One proton and nine neutrons in the 0g9/2 shell with a delta force: bounds on the lowest T = 4 level

One proton and nine neutrons occupy one j = 9/2 orbit, a finite basis of 20 states, as in the simplest model of ⁹⁰Nb on a ⁸⁰Zr core. In MeV,
H = −2 n₀ − 2.06 n₁ − 0.48 n₂ − 0.9 n₃ − 0.25 n₄ − 0.73 n₅ − 0.15 n₆ − 0.8 n₇ − 0.08 n₈ − 1.45 n₉,
where n_J counts the pairs of angular momentum J = 0, …, 9 (isospin 1 for even J, 0 for odd). The pair energies are those of an attractive contact force whose spin-triplet strength is 2 times its singlet strength, scaled and rounded. Bound E, the lowest of the nine levels with isospin T = 4 and any total spin I.

Bounds are rounded outwards (lower ones down, upper ones up), and the certificate's collected terms down. Gaps and percentages come from the printed numbers.

⟨H⟩ depends only on the mean n_J ≥ 0, so minimizing it under any conditions that every state obeys bounds E from below. There are 10·9/2 = 45 pairs, so E ≥ 45·(−2.06) = −92.7. Written as a sum over pairs, T² fixes Y = n₀ + n₂ + n₄ + n₆ + n₈ at T(T + 1)/2 + 3·10·8/8 = 40. These sum rules give −90.30, at n₀ = 40 and n₁ = 5.

The square of the rank-k multipole operator (k = 1, …, 9) can't be negative. Recoupled into pairs, it is G_k = 10 + 2 Σ R_k(J) n_J ≥ 0, with R_k(J) = −10(−1)^J{9/2 9/2 J; 9/2 9/2 k} (a 6j symbol). The isovector one (k ≥ 1) is G′_k = 30 + 2 (Σ_(J even) − 3 Σ_(J odd)) R_k(J) n_J ≥ 0. The SO(5) quasi-spin Casimir gives n₀ = [(10 − v)(16 − v)/4 + t(t + 1) − 20]/10 at seniority v and reduced isospin t. State counting allows (v, t) = (2, 1) and (2, 0), with n₀ = 1 and 4/5, so 4/5 ≤ n₀ ≤ 1.

Of these 20 inequalities the minimum violates eleven. Each step imposes the violated one that raises the bound most. Only the closest runners-up are named, and bounds come from the unrounded minima.
1. Imposing n₀ ≤ 1 gives E ≥ −31.02, at n₀ = 1, n₁ = 5 and n₂ = 39. In its place, G₉ (which was −62) would give −32.52, G′₉ (which was −75) would give −40.51 and G₃ (which was −78) would give −45.47.
2. G₁ = 10 − (198 n₀ + 190 n₁ + 174 n₂ + 150 n₃ + 118 n₄ + 78 n₅ + 30 n₆ − 26 n₇ − 90 n₈ − 162 n₉)/99 is −70.1 there. Imposing G₁ ≥ 0 gives E ≥ −20.50, at n₀ = 1, n₁ = 5, n₂ = 419/33 and n₈ = 868/33. In its place, G₉ (which was −26) would give −23.80, G′₉ (which was −39) would give −23.99 and G₈ (which was −6.7) would give −26.89.
3. G₃ = 10 − (6006 n₀ + 4550 n₁ + 2093 n₂ − 555 n₃ − 2429 n₄ − 2709 n₅ − 1120 n₆ + 1568 n₇ + 2940 n₈ − 1764 n₉)/3003 is −34.2 there. Imposing G₃ ≥ 0 gives E ≥ −18.13, at n₀ = 1, n₂ = 124/11, n₆ = 89/5, n₈ = 546/55 and n₉ = 5. In its place, G₄ (which was −4.5) would give −20.10.
4. G₉ = 10 − (92378 n₀ − 75582 n₁ + 50388 n₂ − 27132 n₃ + 11628 n₄ − 3876 n₅ + 969 n₆ − 171 n₇ + 19 n₈ − n₉)/46189 is −4.67 there. Imposing G₉ ≥ 0 gives E ≥ −17.96, at n₀ = 1, n₁ ≈ 1.15, n₂ ≈ 8.67, n₆ ≈ 20.14, n₈ ≈ 10.19 and n₉ ≈ 3.85. In its place, G′₁ (which was −13) would give −18.00.
5. G₆ = 10 + (858 n₀ + 130 n₁ − 416 n₂ − 160 n₃ + 328 n₄ + 104 n₅ − 365 n₆ + 247 n₇ − 75 n₈ + 9 n₉)/429 is −14.9 there. Imposing G₆ ≥ 0 gives E ≥ −17.94, at n₀ = 1, n₁ ≈ 1.15, n₂ ≈ 7.11, n₄ ≈ 7.57, n₆ ≈ 10.46, n₈ ≈ 13.87 and n₉ ≈ 3.85.
6. G₈ = 10 + (4862 n₀ − 2210 n₁ − 884 n₂ + 2380 n₃ − 2108 n₄ + 1156 n₅ − 425 n₆ + 103 n₇ − 15 n₈ + n₉)/2431 is −0.108 there. Imposing G₈ ≥ 0 gives E ≥ −17.88, at n₀ = 1, n₁ ≈ 1.103, n₂ ≈ 7.046, n₄ ≈ 7.523, n₆ ≈ 10.450, n₈ ≈ 13.982 and n₉ ≈ 3.897.
Now all 20 hold, and G₁ is no longer tight. For a certificate, subtract the conditions with rounded multipliers, collect terms, and give all 45 pairs the lowest coefficient:
H ≥ H − 3.241 (1 − n₀) − 0.11122 G₃ − 0.072309 G₉ − 0.17463 G₆ − 0.59784 G₈ − 1.5824 (Y − 40)
≥ 50.4950 − 1.5193 n₀ − 1.5193 n₁ − 1.5193 n₂ − 1.4832 n₃ − 1.5193 n₄ − 1.1631 n₅ − 1.5193 n₆ − 0.8681 n₇ − 1.5193 n₈ − 1.5193 n₉
≥ 50.4950 − 45·1.5193 ≥ −17.88.
Leaving out one group at a time, the linear program falls to −19.43 without the odd-rank G_k, to −19.10 without seniority and to −17.96 without the even-rank G_k, and can spare the G′_k.

Trial states in this sector bound E from above. The best T = 4 vector in 10 determinants (10 ms), with n_J ≈ 1.00, 0.44, 4.41, 0.36, 7.71, 0.84, 11.59, 1.47, 15.29, 1.90, gives E ≤ −14.76. The best vector's excess of 3.12 MeV over −17.88 comes from the certificate's terms (multiplier times value in the unrounded state), led by 0.59784·2.01 for G₈ (39%), 0.6512·1.47 for n₇ (31%), 0.17463·2.17 for G₆ (12%), 0.3562·0.838 for n₅ (10%) and 0.072309·2.00 for G₉ (5%).

For O of the form a†a†a† (T1) or a†a†a (T2), the three-body terms of O†O + OO† ≥ 0 cancel, which leaves 49 matrix conditions on the n_J, of size ≤ 10. Step 6 violates 23, above all T2 at rank 11/2 and isospin 1/2. That one implies −4 n₀ + 58 n₁ − 29 n₂ + 120 n₃ − 15 n₄ + 76 n₅ − 2 n₆ + 27 n₇ + 19 n₈ − 59 n₉ ≥ 0, where step 6 has −242, and this cut alone gives −17.45. With all 49, a minimum (uncertified) has n_J ≈ 1.00, 0.79, 5.56, 0.46, 7.96, 0.77, 10.66, 0.73, 14.82, 2.24.
conditions | E ≥ | gap | time
sum rules | −90.30 | 3815% | <1 ms
linear program | −17.88 | 158% | 2 ms
+ T1 | −16.49 | 87% | 20 ms
+ T2 | −15.90 | 58% | 0.1 s
Gaps to the upper bound are shares of the 1.98 MeV spread of the pair energies. So −15.90 ≤ E ≤ −14.76 MeV, with the lower bound from the T2 row, whose own certificate isn't printed.

With one proton, other numbers of neutrons and the least isospin that each allows, the two lower bounds and the upper one are:
neutrons | levels | linear program | + T1, T2 | E ≤
7 | 83 | −14.10 | −13.36 | −11.62
8 | 34 | −16.63 | −15.21 | −13.84
9 | 9 | −17.88 | −15.90 | −14.76
10 | 1 | −17.22 | −17.19 | −16.96
The second difference E(8) + E(10) − 2E(9) is therefore between −2.88 and 1.00 MeV. Its sign is left open.